Zero-point isotope shift between ¹²¹Sb¹²⁷I and ¹²³Sb¹²⁷I

The ³Σ⁻ state of ¹²¹Sb¹²⁷I, not rotating and with electron spin ignored, is modelled in cm⁻¹ on the whole line by

H = −0.4601317 d²/dx² + V, V = 21910y² + 300y³ + 1200y⁴ − 400y⁵, y = 1 − e⁻ˣ < 1.

Here x = 1.3(r − 2.721) for a bond length r in Å, and the reduced mass 61.91574 u gives the kinetic coefficient K = 0.4601317. V was fitted to CCSD(T)/def2-TZVPP energies from 2.49 to 3.04 Å (rms error 0.7 cm⁻¹ about its unrounded minimum) and made to keep a single well outside that range; the rounded numbers define H.

For ¹²³Sb¹²⁷I (reduced mass 62.43616 u) V is the same and K = 0.4562964. With E(K) the lowest eigenvalue, bound Δ = E(0.4601317) − E(0.4562964), and the rms spread of r in ¹²¹Sb¹²⁷I. All claims are about this model, not about experiment.

Bounds, including derived ones and any figure marked "at least", are rounded outwards (lower ones down, upper ones up). Percentages of Δ come from the printed bounds, and ⟨V⟩ is the printed upper bound less the kinetic energy.

Sturm's theorem gives V ≥ 21898(y + 2×10⁻⁵)² − 0.011, a Morse curve, so at each K used below

E(K) ≥ 1.00002√(21898K) − K/4 − 0.011.

This is 100.2550 for ¹²¹Sb¹²⁷I and 99.8368 for ¹²³Sb¹²⁷I. The state exp(−px − be⁻ˣ) has kinetic energy Kp/2. For ¹²¹Sb¹²⁷I, p = 217.81 and b = 218.3 give 50.1106428 and ⟨V⟩ ≈ 50.2013437, so E ≤ 100.3119865, with energy variance 0.006270. For ¹²³Sb¹²⁷I, p = 218.71 and b = 219.2 give 49.8982928 and ⟨V⟩ ≈ 49.9951510, so E ≤ 99.8934438, with energy variance 0.006104. From V ≥ 21900y² − 1, the next levels are at least 299.1 and 297.8. Temple's inequality subtracts 0.006270/198.79 and 0.006104/197.91, leaving the lower bounds 100.3119549 and 99.8934129.

Subtracting gives 0.36 ≤ Δ ≤ 0.48 with the Morse bound. But H is linear in K, so E(K) is concave, and the slope Δ/0.0038353 lies between those of chords reaching a distance h further out on either side, to fictitious masses. Errors in E are then multiplied by 0.0038353/h, while curvature costs more as h grows. With h = 0.02, the Morse formula gives E(0.4801317) ≥ 102.4084 and E(0.4362964) ≥ 97.6265, so

(102.4084 − 100.3119865)/0.02 ≤ Δ/0.0038353 ≤ (99.8934438 − 97.6265)/0.02, or 0.402 ≤ Δ ≤ 0.435.

The table repeats this with three grades of bound on E, each also calculated at the fictitious masses. The last multiplies the trial state by a sextic in y (5 ms per mass), which gives [100.3119760, 100.3119761] and [99.8934334, 99.8934335] for the two real ones.

Δ from | Morse | Temple | Temple, 7 functions
subtraction | [0.36, 0.48] | [0.418511, 0.418574] | [0.4185425, 0.4185427]
h = 0.2 | [0.37, 0.49] | [0.380, 0.480] | [0.380, 0.480]
h = 0.07 | [0.399, 0.440] | [0.402, 0.437] | [0.402, 0.437]
h = 0.02 | [0.402, 0.435] | [0.413, 0.425] | [0.413, 0.425]
h = 0.005 | [0.372, 0.464] | [0.4165, 0.4207] | [0.4165, 0.4206]
h = 0.0009 | [0.17, 0.67] | [0.4173, 0.4198] | [0.4174, 0.4197]

With the Morse bound, chords at h = 0.02 narrow the width from 29% of Δ to 7.9%. With Temple's, subtraction (0.015% of Δ) beats the best chords (0.60%, at h = 0.0009). With 7 functions, subtraction (4.8×10⁻⁵% of Δ) beats the best chords (0.55%, at h = 0.0009). The table's best ends give 0.4185425 ≤ Δ ≤ 0.4185427 cm⁻¹. The harmonic rule √21910·(√0.4601317 − √0.4562964) = 0.419331 is too high by at least 0.00078; less the Morse term 0.0038353/4 it is 0.418372, too low by at least 0.00017.

The slope dE/dK is ⟨−d²/dx²⟩. Chords to K = 0.4601317 ± 0.0005, with 11 functions, put it between 108.871 and 108.931, so Heisenberg's inequality gives Var x ≥ 1/(4·108.931). In the other direction, the sum rule Σₙ(Eₙ − E₀)|x₀ₙ|² = 0.4601317 gives Var x ≤ 0.4601317/(E₁ − E₀). From V ≥ 21900y² − 1, E₂ ≥ 498, and Lehmann's method with 10 functions proves E₁ − E₀ ≥ 199.986. Dividing by the scale 1.3 Å⁻¹, the rms spread of r in ¹²¹Sb¹²⁷I lies in [3.6851, 3.6898] pm. A grid solution has 3.6877 pm, with 0.22% of the sum rule beyond n = 1 (both uncertified). The harmonic value 3.68215 pm is too low by at least 0.0029 pm.

Gaps and ratios use the printed bounds unless stated. Intermediate decimals and uncertified values are each rounded from full precision.